Weighted cluster bounds for the Hubbard model of poly(2,6-azulenylene)

An infinite chain of C10H6 units is modelled by one π orbital on each of the sites A, B, C, D, E, F, G, L, M, O (carbon). Each cell's bonds, with the far end's cell offset in brackets, are of seven types:
  α: A–B, A–C, with t = 2.4
  β: B–D, C–E, with t = 2.4
  γ: D–F, E–G, with t = 2.4
  δ: F–L, G–M, with t = 2.4
  ζ: L–O, M–O, with t = 2.4
  θ: D–E, with t = 2.2
  ι: O–A(1), with t = 2.2
Coordination numbers are 3 for A, D, E and O, and 2 for B, C, F, G, L and M.

  H = −Σ_bonds t T_ij + Σ_sites (U/2) q_i²,

with T_ij = Σ_σ (c†_iσ c_jσ + h.c.) and q_i = n_i − 1. Here U = 4. Energies are in eV. There is n = 1 electron per site, and e is the ground-state energy per site. How well do clusters of 2 to 7 sites, and stars, bound e from below?

Bounds are rounded outwards (lower ones down, upper ones up), and levels are rounded down unless marked “about”. Unless stated otherwise, gaps and percentages come from the printed numbers.

Single bonds. Sharing each site's terms equally among its bonds writes H as a sum of two-site operators h.
  α, 2 per cell (1 = A, 2 = B): h = −2.4 T_12 + (2/3) q_1² + q_2². Its lowest level, with two electrons, is −4.0385.
  β, 2 per cell (1 = B, 2 = D): h = −2.4 T_12 + q_1² + (2/3) q_2². Its lowest level, with two electrons, is −4.0385.
  γ, 2 per cell (1 = D, 2 = F): the same h as α.
  δ, 2 per cell (1 = F, 2 = L): h = −2.4 T_12 + (q_1² + q_2²). Its lowest level, with two electrons, is 1 − 0.2√601 ≥ −3.9031.
  ζ, 2 per cell (1 = L, 2 = O): the same h as β.
  θ, 1 per cell (1 = D, 2 = E): h = −2.2 T_12 + (2/3)(q_1² + q_2²). Its lowest level, with two electrons, is 2/3 − (2/15)√1114 ≥ −3.7836.
  ι, 1 per cell (1 = O, 2 = A): the same h as θ.
The minima add, so e ≥ [2 × (−4.0385) + 2 × (−4.0385) + 2 × (−4.0385) + 2 × (−3.9031) + 2 × (−4.0385) − 3.7836 − 3.7836]/10 ≥ −4.7682.

Stars. Give each site its own terms and half of each of its bonds. Its neighbours then enter through a single orbital 2, with hopping ½√(Σt²).
  A: Σt² = 2 × 2.4² + 2.2², so h = −√4.09 T_12 + 2 q_1², with lowest level 1 − 0.2√434 ≥ −3.1666 at N = 2.
  B and C: Σt² = 2 × 2.4², so h = −√2.88 T_12 + 2 q_1², with lowest level 1 − 0.2√313 ≥ −2.5384 at N = 2.
  D and E: Σt² = 2 × 2.4² + 2.2², so h = −√4.09 T_12 + 2 q_1², with lowest level 1 − 0.2√434 ≥ −3.1666 at N = 2.
  F and G: Σt² = 2 × 2.4², so h = −√2.88 T_12 + 2 q_1², with lowest level 1 − 0.2√313 ≥ −2.5384 at N = 2.
  L and M: Σt² = 2 × 2.4², so h = −√2.88 T_12 + 2 q_1², with lowest level 1 − 0.2√313 ≥ −2.5384 at N = 2.
  O: Σt² = 2 × 2.4² + 2.2², so h = −√4.09 T_12 + 2 q_1², with lowest level 1 − 0.2√434 ≥ −3.1666 at N = 2.
So e ≥ [−3.1666 + 2 × (−2.5384) + 2 × (−3.1666) + 2 × (−2.5384) + 2 × (−2.5384) − 3.1666]/10 ≥ −2.7897.

Upper bounds come from trial states. Uncorrelated sites, filled at random so as to minimize just the on-site terms, have energy 0. A Hartree–Fock state with no appreciable local spins and about equal densities on equivalent sites gives e ≤ −2.2720. Matrix-product states of bond dimension 16, 40 and 100 give e ≤ −2.2827, −2.3608 and −2.3743. A gap is the distance from a lower bound to −2.3743, relative to the energy 2.3743 gained over the uncorrelated sites.

Anderson's clusters. Averaging a ground state over the lattice's symmetries keeps its energy and gives equivalent terms equal means. The equivalent sites are B ~ C, D ~ E, F ~ G and L ~ M. So if a cluster operator h has the same total coefficient, for each type of term, as one cell of H − μ Σ q_i, then 10e = ⟨h⟩, which is at least the lowest level λ of h over all sectors of particle number and Sᶻ. Each bound has its own best μ, and a cluster's means refer to a mixture of the lowest states of h with the right density. Several clusters (I, II, …) may share h, and then their λ add. In equal sharing, each of them counts once for every symmetric copy that it has per cell. The table gives the lower bound on e when each total is shared equally, and when the shares are optimized. Sites are named by position, so B1 is site B of cell 1.
row | sites | shape | bonds | largest sector | equal weights | optimized | gap | seconds
(a) | A0 B0 D0; D0 F0 L0; L0 O0 A1; B0 D0 E0 | path; path; path; path | 1α 1β; 1γ 1δ; 1ζ 1ι; 1β 1θ | 9 | −3.3631 | −3.2411 | 37% | 0.5
(b) | B0 D0 E0 F0; F0 L0 O0 A1; A0 B0 C0 D0 | star; path; path | 1β 1γ 1θ; 1δ 1ζ 1ι; 2α 1β | 36 | −3.1279 | −2.9368 | 24% | 0.8
(c) | B0 D0 E0 F0; F0 L0 O0 A1; O0 A1 B1 C1 | star; path; star | 1β 1γ 1θ; 1δ 1ζ 1ι; 2α 1ι | 36 | −2.9843 | −2.7953 | 18% | 0.7
(d) | A0 B0 D0 E0 F0; F0 L0 M0 O0 A1; O0 A1 B1 C1 D1 | tree; tree; tree | 1α 1β 1γ 1θ; 1δ 2ζ 1ι; 2α 1β 1ι | 100 | −3.1533 | −2.7311 | 15% | 2
(e) | B0 D0 E0 F0 L0; L0 M0 O0 A1 B1; O0 A1 B1 C1 D1 | tree; tree; tree | 1β 1γ 1δ 1θ; 1α 2ζ 1ι; 2α 1β 1ι | 100 | −3.0161 | −2.7742 | 17% | 2
(f) | A0 B0 D0 E0 F0 L0; L0 M0 O0 A1 B1 C1; D0 F0 G0 L0 M0 O0 | tree; tree; path | 1α 1β 1γ 1δ 1θ; 2α 2ζ 1ι; 1γ 2δ 2ζ | 400 | −2.9000 | −2.6600 | 12% | 5
(g) | A0 B0 D0 E0 F0 L0; L0 M0 O0 A1 B1 C1; F0 G0 L0 M0 O0 A1 | tree; tree; tree | 1α 1β 1γ 1δ 1θ; 2α 2ζ 1ι; 2δ 2ζ 1ι | 400 | −2.8227 | −2.6600 | 12% | 3
(h) | A0 B0 D0 E0 F0 L0 O0; F0 L0 M0 O0 A1 B1 C1 | tree; tree | 1α 1β 1γ 1δ 1ζ 1θ; 2α 1δ 2ζ 1ι | 1225 | −2.7847 | −2.5948 | 9.3% | 6
With equal weights (d) and (e) each lose to some smaller cluster. Optimized, (d) with 5 sites beats every equal-weight row.

Number the sites as listed, from 1. Row (c) has bonds β 12, γ 24, θ 23 in I, δ 12, ζ 23, ι 34 in II and α 23 24, ι 12 in III. In its certificate, at μ = 0, h is the sum over rows of the coefficient times the average of the operators.
operators | equal share | mean at equal shares (uncertified) | optimized coefficient, rounded
T_ij on ι bonds, total −2.2:
  II: T_34 | 2/3 | 1.43 | −0.48
  III: T_12 | 1/3 | 0.40 | −1.72
q_i² on A, total 2:
  II: q_4² | 2/3 | 0.28 | −0.27
  III: q_2² | 1/3 | 0.45 | 2.27
q_i² on B and C, total 4:
  I: q_1² | 1/2 | 0.29 | 2.27
  III: q_3², q_4² | 1/2 | 0.30 | 1.73
q_i² on D and E, total 4:
  I: q_2² | 1/2 | 0.44 | 4.09
  I: q_3² | 1/2 | 0.07 | −0.09
q_i² on F and G, total 4:
  I: q_4² | 1/2 | 0.29 | 1.32
  II: q_1² | 1/2 | 0.35 | 2.68
q_i² on O, total 2:
  II: q_3² | 2/3 | 0.39 | 2.15
  III: q_1² | 1/3 | 0.04 | −0.15
The terms that leave no choice add −4.8 T_12 − 4.8 T_24 − 2.2 T_23 on I; −4.8 T_12 − 4.8 T_23 + 4 q_2² on II; −4.8(T_23 + T_24)/2 on III.
With 0, 1, 2, … electrons the lowest levels are about 7.59, −2.53, −10.27, −11.288, −11.289, −11.288, −10.27, −2.53, 7.59 on I; 8.56, −1.49, −9.22, −10.560, −10.562, −10.560, −9.22, −1.49, 8.56 on II; 3.85, −1.52, −5.57, −6.101, −6.103, −6.101, −5.57, −1.52, 3.85 on III. The proved minima give e ≥ [−11.2889 − 10.5622 − 6.1027]/10 ≥ −2.7954. A separate certificate, not shown, has less rounded coefficients, and its own minima over all particle numbers give −2.7953. Equal weights let ⟨T_34⟩ in II exceed ⟨T_12⟩ in III by 1.03, and the optimum brings both to about 0.96.

Reweighting (c) gains 0.1890, or 31% of its gap at equal weights. By the unrounded bounds of separate runs, reweighting only q_i² gives 63% of that gain, only T_ij gives 28% and only q_i gives under 1%. Reweighting all but q_i² gives 28%, all but T_ij gives 63% and all but q_i gives over 99%.

The gap 0.4210 of (c) splits among the terms of H by the difference of their uncertified means:
term | coefficient per site | mean in the bound | in the best trial state | part of the gap
T_ij on α bonds | −0.48 | 1.208 | 1.153 | 0.026
T_ij on β bonds | −0.48 | 1.257 | 1.224 | 0.016
T_ij on γ bonds | −0.48 | 1.355 | 1.133 | 0.107
T_ij on δ bonds | −0.48 | 1.392 | 1.309 | 0.040
T_ij on ζ bonds | −0.48 | 1.343 | 1.138 | 0.098
T_ij on ι bonds | −0.22 | 0.964 | 0.754 | 0.046
q_i² on B and C | 0.4 | 0.267 | 0.393 | 0.050
q_i² on F and G | 0.4 | 0.309 | 0.393 | 0.034
q_i² on O | 0.2 | 0.335 | 0.413 | 0.016
Four smaller terms, not listed, make up −0.012.

Result: −2.5948 ≤ e ≤ −2.3743 eV, a gap of 9.3%. The lower bound comes from row (h), by a separate certificate that is not shown. The best mean-field energy found, −2.2720, is too high by 0.1023 to 0.3228.